Quantum bond vibrations in a C₁₄H₁₂ skeleton with two five-membered rings

In a Su–Schrieffer–Heeger model without Coulomb terms, 14 π electrons in all, each of spin ½, move on 14 carbon atoms, bonded along 1–2–3–4–5–6–7–8–9–10–11–12–13–14–10, 5–9. The one-electron matrix h has −t on each of the 15 bonds, and each t is the coordinate of its own untruncated oscillator, with the potential (t − 1)²/κ and the quantum ω. In units of an unstrained bond's hopping, κ = 0.5 and ω = 0.05. Enclose the ground energy E, counted from the free oscillators' zero-point energy.

Bounds are rounded outwards (lower ones down, upper ones up), and both terms of a bond's energy are rounded so as to lower it. The tables' gaps come from the printed numbers.

At t = 1, det(x + h) = (x − 1)²(x² − x − 1)(x² + x − 1)(x⁴ + x³ − 4x² − 4x + 1)(x⁴ + x³ − 6x² − 6x + 3). The occupied Hückel levels are −2.372, −1.956, −1.618, −1.000, −1.000, −0.618, −0.373, which give −17.874. A Lewis structure that doubles 1–2, 3–4, 5–6, 7–8, 9–10, 11–12, 13–14, at t = 1.5, gives E ≤ −7·2.5 = −17.5.

At any geometry the electrons' energy is at least −tr|X|, with X = h − μ, and tr|X| ≤ tr(A + XA⁻¹X)/2 for every matrix A > 0. That is quadratic in the t's, so H lies above a set of softened harmonic oscillators. For μ = 0 and a diagonal A, each atom adds −A/2. A bond gains −ct², with c the mean of 1/A on its two atoms, and its ground energy is −c/(1 − κc) + (ω/2)(√(1 − κc) − 1).
A = 2, as in McClelland's bound, gives E ≥ −14·1 − 15(0.6667 + 0.0034) = −24.0515. Better, take A = 1.4 on the one atom with one bond, 1.9 on the ten atoms with two bonds and 2.3 on the three atoms with three bonds:
one bond of type 1–2: c = 165/266, 1 − κc = 367/532, energy −0.8992 − 0.0043
seven bonds of type 2–2: c = 10/19, 1 − κc = 14/19, energy −0.7143 − 0.0036
five bonds of type 2–3: c = 210/437, 1 − κc = 332/437, energy −0.6326 − 0.0033
two bonds of type 3–3: c = 10/23, 1 − κc = 18/23, energy −0.5556 − 0.0029
So E ≥ −(1·1.4 + 10·1.9 + 3·2.3)/2 − 1·0.9035 − 7·0.7179 − 5·0.6359 − 2·0.5585 = −23.8753.

From above, relaxing the bonds to t = 1 + κp, with p the bond order, moves the levels to −3.02, −2.53, −2.15, −1.37, −1.27, −0.94, −0.57, at an elastic cost of 2.957. From the unrounded levels, that determinant gives E ≤ −20.746, and mixing in states with one phonon and one electron–hole pair gives E ≤ −20.769 (30 ms). The unrounded levels' HOMO–LUMO gap goes from 0.164 to 0.467. The tables give upper minus lower bound relative to the upper bound's gain over Hückel, here 2.895. The choice A = |X|, with μ at the Fermi level, makes the inequality exact at one geometry. At the relaxed one its diagonal is 1.30, 1.82, 1.65, 1.69, 1.95, 1.58, 1.68, 1.61, 1.90, 1.92, 1.63, 1.66, 1.66, 1.63. The first two rows are worked above, and each later bound is a separate certificate with a full matrix A.
A | E ≥ | gap
a number | −24.0515 | 113%
by number of bonds | −23.8753 | 107%
|X| with every t ≈ 1.30 | no bound: the oscillators are unstable | undefined
|X| at the relaxed geometry | −20.893 | 4.3%
optimized (50 ms) | −20.885 | 4.0%

At the relaxed geometry the comparison potential touches the true one and is convex, so for classical nuclei that geometry is the global minimum (to 10⁻⁶ in energy). The optimized A leaves frequencies of 0.32, 0.45, 0.47, 0.51, 0.54, 0.56, 0.58, 0.68, 0.71, 0.76, 0.78, 0.80, 0.84, 0.86, 0.87 times ω. Against the determinant it loses 0.139, 4.5% of that in the potential's minimum and 95.5% in zero-point energy, while the phonon admixture gains 0.023. Uncertified:
bonds | Hückel p | relaxed t | mean t in the lower bound
1–2 | 0.81 | 1.45 | 1.44
2–3 | 0.54 | 1.22 | 1.23
3–4 | 0.67 | 1.40 | 1.38
4–5 | 0.58 | 1.23 | 1.25
5–6 | 0.66 | 1.38 | 1.34
5–9 | 0.30 | 1.15 | 1.17
6–7 | 0.58 | 1.23 | 1.26
7–8 | 0.67 | 1.40 | 1.37
8–9 | 0.58 | 1.22 | 1.24
9–10 | 0.60 | 1.36 | 1.33
10–11, 10–14 | 0.46 | 1.19 | 1.21
11–12, 13–14 | 0.77 | 1.42 | 1.41
12–13 | 0.49 | 1.19 | 1.21

one change | range of relaxed t | E ≥, relaxed A | E ≥, optimized A | E ≤ | gap
ω = 0.03 | as above | −20.835 | −20.832 | −20.760 | 2.5%
ω = 0.3 | as above | −21.620 | −21.450 | −20.860 | 20%
ω = 0.5 | as above | −22.203 | −21.826 | −20.918 | 30%
ω = 1 | as above | −23.658 | −22.642 | −21.029 | 51%
κ = 0.1 | 1.03 to 1.08 | −18.479 | −18.477 | −18.441 | 6.3%
κ = 0.2 | 1.06 to 1.17 | −19.082 | −19.077 | −19.014 | 5.5%
κ = 0.3 | 1.09 to 1.26 | −19.684 | −19.678 | −19.593 | 4.9%
κ = 1.2 | 1.36 to 2.13 | unstable | −25.217 | −25.039 | 2.5%
κ = 1.5 | 1.42 to 2.43 | unstable | −27.132 | −26.926 | 2.3%